A ground-state bootstrap for a spin-½ chain with XXX, XZ, ZX and X terms

Each site n ∈ ℤ has a spin ½, with Pauli matrices Xₙ, Yₙ, Zₙ, and

H = Σₙ [XₙXₙ₊₁Xₙ₊₂ + 0.75 (XₙZₙ₊₁ + ZₙXₙ₊₁) + Xₙ].

Without a trial state, bound ⟨XₙXₙ₊₂⟩ and the energy per site, e, in every translation-invariant ground state.

Bounds are rounded outwards (lower ones down, upper ones up). Widths and percentages come from the printed bounds.

A ground state is stationary and no local operator A can lower its energy, so ⟨[H, A]⟩ = 0 and ⟨A†[H, A]⟩ ≥ 0. Here

[H, Xₙ] = 2i(0.75Xₙ₋₁Yₙ + 0.75YₙXₙ₊₁),
[H, Yₙ] = 2i(Zₙ − 0.75Xₙ₋₁Xₙ + 0.75Zₙ₋₁Zₙ − 0.75XₙXₙ₊₁ + 0.75ZₙZₙ₊₁ + Xₙ₋₂Xₙ₋₁Zₙ + Xₙ₋₁ZₙXₙ₊₁ + ZₙXₙ₊₁Xₙ₊₂),
[H, Zₙ] = 2i(−Yₙ − 0.75Zₙ₋₁Yₙ − 0.75YₙZₙ₊₁ − Xₙ₋₂Xₙ₋₁Yₙ − Xₙ₋₁YₙXₙ₊₁ − YₙXₙ₊₁Xₙ₊₂).

A semidefinite program over locally translation-invariant density matrices on four spins gives only ⟨XₙXₙ₊₂⟩ ≥ −1. Each line adds one equation, or the real part of one inequality, rescaled and with its strings translated to the origin. It was picked for its gain and brevity, from up to 12 violated ones tried at that step. Its value at the previous optimum and the program's new bound follow. Any last steps that gained almost nothing are left out.
- A = Y₁Y₂ − iZ₁Y₂: ⟨16X₁ + 6Z₁ + 16X₁X₂ + 9X₁Z₂ + 15Z₁X₂ + 16X₁X₂X₃ + 6X₁X₂Z₃ + 6X₁Z₂X₃ + 8X₁X₂X₃X₄⟩ ≤ −8 (was 8.00), and now ⟨XₙXₙ₊₂⟩ ≥ −0.655.
- A = Y₁Z₂ − iZ₁Z₂: ⟨16X₁ + 12Z₁ + 16X₁X₂ + 15X₁Z₂ + 9Z₁X₂ + 16X₁X₂X₃ + 6X₁X₂Z₃ + 8X₁X₂X₃X₄⟩ ≤ −8 (was −5.89), and now ⟨XₙXₙ₊₂⟩ ≥ −0.643.
- A = X₁Y₂: ⟨3X₁ − 4X₁Z₂ − 4Z₁X₂ − 4X₁Z₃ + 3X₁X₂X₃ − 3X₁Y₂Y₃ − 3X₁Z₂Z₃ − 4X₁Z₂X₃X₄⟩ = 0 (was −0.96), and now ⟨XₙXₙ₊₂⟩ ≥ −0.639.
- A = X₁Y₂X₃: ⟨2Z₁ − 3X₁X₂ + 2X₁Z₂X₃ + 2X₁Z₂X₄ + 2X₁Z₃X₄ + 3X₁Y₂Y₃X₄⟩ = 0 (was 0.72), and now ⟨XₙXₙ₊₂⟩ ≥ −0.633.

Starting afresh from ⟨XₙXₙ₊₂⟩ ≤ 1:
- A = Y₁ + Y₂ + 2iX₁X₂: ⟨4X₁ + 21X₁Z₂ + 12Y₁Y₂ + 21Z₁X₂ + 12X₁X₃ + 12X₁X₂X₃ − 4X₁Z₂Z₃ − 4Z₁Z₂X₃⟩ ≤ −12 (was 12.00), and now ⟨XₙXₙ₊₂⟩ ≤ 0.960.
- A = 3X₂ − iX₁Y₂: ⟨2X₁ + 18X₁Z₂ + 15Z₁X₂ + 9X₁X₃ + 6X₁X₂X₃⟩ ≤ −9 (was −5.94), and now ⟨XₙXₙ₊₂⟩ ≤ 0.919.
- A = Y₁X₂: ⟨3X₁ − 4X₁Z₂ − 4Z₁X₂ − 4Z₁X₃ + 3X₁X₂X₃ − 3Y₁Y₂X₃ − 3Z₁Z₂X₃ − 4X₁X₂Z₃X₄⟩ = 0 (was −0.63), and now ⟨XₙXₙ₊₂⟩ ≤ 0.915.

Starting afresh from e ≤ 2.264:
- A = Z₁Y₂ − 2iZ₁Z₂: ⟨40X₁ + 24Z₁ + 32X₁X₂ + 27X₁Z₂ + 33Z₁X₂ + 40X₁X₂X₃ + 12Z₁X₂X₃ + 16X₁X₂X₃X₄⟩ ≤ −16 (was 142.50), and now e ≤ 0.310.
- A = 2X₁ + iY₁ − 2iY₁X₂: ⟨2X₁ + 6Z₁ + 16X₁X₂ − 15X₁Z₂ − 27Z₁X₂ − 4X₁X₃ − 30X₁X₂X₃ + 6X₁Z₂X₃ + 6Z₁X₂X₃ + 8X₁X₂X₃X₄⟩ ≥ 12 (was −27.73), and now e ≤ 0.004.
- A = X₂ − iY₂ − iY₁Z₂: ⟨27X₁ + 14X₁Z₂ + 10Z₁X₂ − 4Z₁X₃ + 17X₁X₂X₃ − 3Y₁Y₂X₃ + 3Z₁Z₂X₃ + 4X₁X₂Z₃X₄⟩ ≤ 0 (was 8.88), and now e ≤ −0.079.

The state may be averaged over complex conjugation and over the Pauli strings that commute with H, which settles many equations. With the remaining ones that fit the window (for single strings A within it), and the inequalities of all A on k adjacent spins, the bounds are as follows. Widths are those of e, relative to the estimate |e| ≈ 2.26119 from the trial state below.

spins | k | equations | ⟨XₙXₙ₊₂⟩ | e | width / |e| | time
3 | 1 | 1 | −1 to 0.947 | −2.282 to 0.001 | 101% | 0.06 s
4 | 2 | 6 | −0.219 to 0.891 | −2.264 to −0.604 | 73% | 0.2 s
5 | 3 | 28 | 0.8822 to 0.8900 | −2.26127 to −2.249 | 0.54% | 3 s
6 | 3 | 120 | 0.88954 to 0.88984 | −2.26127 to −2.26073 | 0.024% | 43 s

A matrix-product state of bond dimension 8 has ⟨XₙXₙ₊₂⟩ = 0.8898 and proves e ≤ −2.26119. On five spins:

conditions | ⟨XₙXₙ₊₂⟩
equations only | −1 to 0.892
equations, k = 1 | −1 to 0.890
equations, k = 2 | −0.176 to 0.890
equations, k = 3 | 0.8822 to 0.8900
e ≤ −2.26119 only | 0.884 to 0.895
equations, k = 3, e ≤ −2.26119 | 0.88974 to 0.88987

The interval from commutators, of width 0.0078, is 1.4 times narrower than the one from the trial energy, of width 0.011. Without a trial state, the best bounds are 0.88954 ≤ ⟨XₙXₙ₊₂⟩ ≤ 0.88984 and −2.26127 ≤ e ≤ −2.26073. They come from the first table's row for six spins. The programs' certificates are not printed.